Two strictly correlated electrons in a dot of 7 squares

In the continuous plane, the density ρ is constant on unit squares, listed with their lowest corners: A (0,0) 0.4, B (1,0) 0.45, C (2,0) 0.2, D (1,1) 0.4, E (0,2) 0.15, F (1,2) 0.1, G (2,2) 0.3. Pairs at distance d repel with w = 1/√(d² + 1). V is the least mean repulsion of any plan, a joint distribution of the 2 positions with density ρ.

Bounds on V are rounded outwards (lower ones down, upper ones up), and the constant κ is rounded up. Gaps come from the printed numbers.

With ∫rρ = (2.95, 2.5) and ∫r²ρ ≈ 10.333, the mean d² of a pair is at most about 2(10.333 − 14.953/2) = 5.713, which would need a fixed centre of mass. As w is falling and convex in d², V ≥ 0.385.

A plan on cell centres becomes a continuous one, with the same distances, when all particles slide together across their cells. This one gives V ≤ 0.475:
probability | cells | d² | repulsion, rounded
0.05 | AC | 4 | 0.4472
0.35 | AD | 2 | 0.5774
0.05 | BE | 5 | 0.4082
0.1 | BF | 4 | 0.4472
0.3 | BG | 5 | 0.4082
0.05 | CD | 2 | 0.5774
0.1 | CE | 8 | 0.3333

For a lower bound, take any plan and round each coordinate up or down at random, independently and without bias, to a mesh of spacing h. That adds a variance of h²/6 on average, so if w″ ≤ κ the repulsion rises by at most κh²/6 for each pair and axis, or κh²/3 in all. Here w″ peaks at d² = 1.5, and κ = 0.203 suffices. Whatever the plan, each cell's weight goes equally to its corners, giving node occupations m. So for any potential u on the nodes, the rounded plan costs at least the mesh bound, Σmu + min(repulsion − Σu), minimized over all their configurations. For h = 1, with an optimal u rounded:
y = 0, x = 0, 1, 2, 3: m = 0.1, 0.2125, 0.1625, 0.05; u = 0.09, 0.165, 0.15, 0.075
y = 1, x = 0, 1, 2, 3: m = 0.1, 0.3125, 0.2625, 0.05; u = 0.129, 0.271, 0.257, 0.114
y = 2, x = 0, 1, 2, 3: m = 0.0375, 0.1625, 0.2, 0.075; u = 0.09, 0.196, 0.182, 0.075
y = 3, x = 0, 1, 2, 3: m = 0.0375, 0.0625, 0.1, 0.075; u = 0.015, 0.09, 0.075, 0
Rounded down, Σmu is 0.3338 and the minimum is 0.0612, with particles at (0, 1) and (2, 1).

Finer meshes, with upper bounds from sliding plans across cells of side h (the best of which stands for V in gap/V), give
h | nodes | mesh bound | κh²/3, rounded up | V ≥ | V ≤ | gap/V | time
1 | 16 | 0.395 | 0.068 | 0.327 | 0.475 | 35% | 0.01 s
1/2 | 45 | 0.418 | 0.017 | 0.401 | 0.435 | 8.0% | 0.01 s
1/3 | 88 | 0.4219 | 0.0076 | 0.4143 | 0.4309 | 3.9% | 0.03 s
1/4 | 145 | 0.4237 | 0.0043 | 0.4194 | 0.4284 | 2.1% | 0.05 s
1/6 | 301 | 0.4248 | 0.0019 | 0.4229 | 0.4270 | 0.96% | 0.2 s
1/8 | 513 | 0.42527 | 0.00106 | 0.42421 | 0.42648 | 0.53% | 0.4 s

Averages over the finest plan (uncertified):
one electron in | its partner's position | distance
A, around (0.5, 0.5) | (2.1, 1.5) | 2.1
B, around (1.5, 0.5) | (1.5, 2.4) | 2.2
C, around (2.5, 0.5) | (0.8, 1.3) | 2.0
D, around (1.5, 1.5) | (1.3, 0.5) | 1.9
E, around (0.5, 2.5) | (1.8, 0.7) | 2.3
F, around (1.5, 2.5) | (1.5, 0.3) | 2.2
G, around (2.5, 2.5) | (1.1, 0.7) | 2.4